A particle in a floor plan of eleven rectangles

· · A B ·
C · D E ·
F G H I J
K · · · ·

The columns are 4, 2, 4, 1 and 2 wide, and the rows, from the top, 3, 2, 3 and 1 high. Bound the lowest eigenvalue λ of the continuum −∇² in the lettered region, with ψ = 0 on its walls. Is the five-point finite-difference eigenvalue a bound here?

Bounds are rounded outwards (lower ones down, upper ones up). Gaps and percentages come from the printed bounds.

Enlarging the region lowers λ, so the enclosing 13×9 box gives λ ≥ π²(1/169 + 1/81) ≥ 0.1802. Rounding it into a disc of the same area 76 also lowers it (Faber–Krahn), so λ ≥ 2.4048²π/76 ≥ 0.2390. Along a wall-to-wall chord of length ℓ, the kinetic energy is at least π²/ℓ² per unit probability. Summed over the axis-parallel chords through a point, 1/ℓ² is 1/169 + 1/64 = 233/10816 in H and I; 1/169 + 1/36 = 205/6084 in F; 1/64 + 1/25 = 89/1600 in A, B, D and E; 1/36 + 1/16 = 13/144 in C and K; 1/169 + 1/9 = 178/1521 in G and J. So λ ≥ 233π²/10816 ≥ 0.2126.

The inscribed 5×8 rectangle ABDEHI gives λ ≤ 89π²/1600 ≤ 0.5490. A better trial state mixes the normalized ground states of two rectangles, each extended by zero: u₁ on ABDEHI (5×8, level 0.5490) and u₂ on FGHIJ (13×3, level 1.156). Where they overlap, (∫uᵢuⱼ, ∫∇uᵢ·∇uⱼ) is (0.283, 0.0602) for u₁u₂. These are rounded to the safe side, and ψ = 20u₁ + 3u₂ has ∫ψ² ≥ 442.96 and ∫|∇ψ|² ≤ 237.228, so λ ≤ 0.5356.

Hersch's method gives each shared edge its own number p, and adds p∫ψ² over that edge to the energy on one side and −p∫ψ² on the other, which changes nothing in total. Each rectangle then separates into intervals with these Robin coefficients at their ends (∞ at walls), and λ is at least the lowest rectangle's level. The table gives each interval's two coefficients and its ground state, with rounded constants and coordinates measured within the rectangle, and adds up the exact levels, each rounded down.

rectangle | x ends: ground state | y ends: ground state | level ≥
A | (∞, 0.87): sin(0.629x) | (−0.24, ∞): sin(0.297(3−y)) | 0.395 + 0.088 = 0.483
B | (−0.87, ∞): sin(0.616(1−x)) | (−0.2, ∞): sin(0.351(3−y)) | 0.380 + 0.123 = 0.503
C | (∞, ∞): sin(πx/4) | (−0.58, ∞): sinh(0.352(2−y)) | 0.616 − 0.124 = 0.492
D | (∞, 0.79): sin(0.619x) | (−0.01, 0.24): cos(0.312y + 0.032) | 0.383 + 0.097 = 0.480
E | (−0.79, ∞): sin(0.777(1−x)) | (−0.28, 0.2): cosh(0.318(2−y) + 0.74) | 0.604 − 0.102 = 0.502
F | (∞, −0.07): sin(0.342x) | (1.04, 0.58): sin(0.604y + 0.53) | 0.117 + 0.364 = 0.481
G | (0.07, −0.73): cosh(0.785x + 0.089) | (∞, ∞): sin(πy/3) | −0.617 + 1.096 = 0.479
H | (0.73, 0.43): sin(0.447x + 0.55) | (∞, 0.01): sin(0.530y) | 0.199 + 0.280 = 0.479
I | (−0.43, 0.85): sin(0.219(1−x) + 0.25) | (∞, 0.28): sin(0.658y) | 0.047 + 0.432 = 0.479
J | (−0.85, ∞): sinh(0.777(2−x)) | (∞, ∞): sin(πy/3) | −0.605 + 1.096 = 0.491
K | (∞, ∞): sin(πx/4) | (∞, −1.04): sinh(0.348y) | 0.616 − 0.121 = 0.495

Hence λ ≥ 0.479, set by G, H and I. Subdividing tightens this. Each row below uses the optimal p on its grid for the lower bound, and Rayleigh–Ritz with piecewise biquadratic functions for the upper one. Graded parts grow as 1:3:5:… from both ends.

parts per side | numbers p | functions | lower | upper | gap/upper | time
1 | 12 | 25 | 0.481 | 0.514 | 6.4% | 6 ms
2 equal | 68 | 137 | 0.489 | 0.508 | 3.7% | 10 ms
4 equal | 312 | 625 | 0.4969 | 0.5051 | 1.6% | 30 ms
8 equal | 1328 | 2657 | 0.5008 | 0.5045 | 0.73% | 0.1 s
8 graded | 1328 | 2657 | 0.5024 | 0.5042 | 0.36% | 0.1 s
16 graded | 5472 | 10945 | 0.50356 | 0.50406 | 0.099% | 0.6 s

The certificate's 0.479 closes 91% of the gap between Faber–Krahn's 0.2390 and the upper bound 0.50406.

On a box, the five-point Laplacian always underestimates λ. On this region it gives, in floating point:

spacing | inner points | eigenvalue | verdict
1/2 | 257 | 0.50694 | too high
1/3 | 613 | 0.50627 | too high
1/4 | 1121 | 0.50576 | too high
1/6 | 2593 | 0.50517 | too high
1/8 | 4673 | 0.50486 | too high
1/12 | 10657 | 0.50455 | too high

So it is not a lower bound here.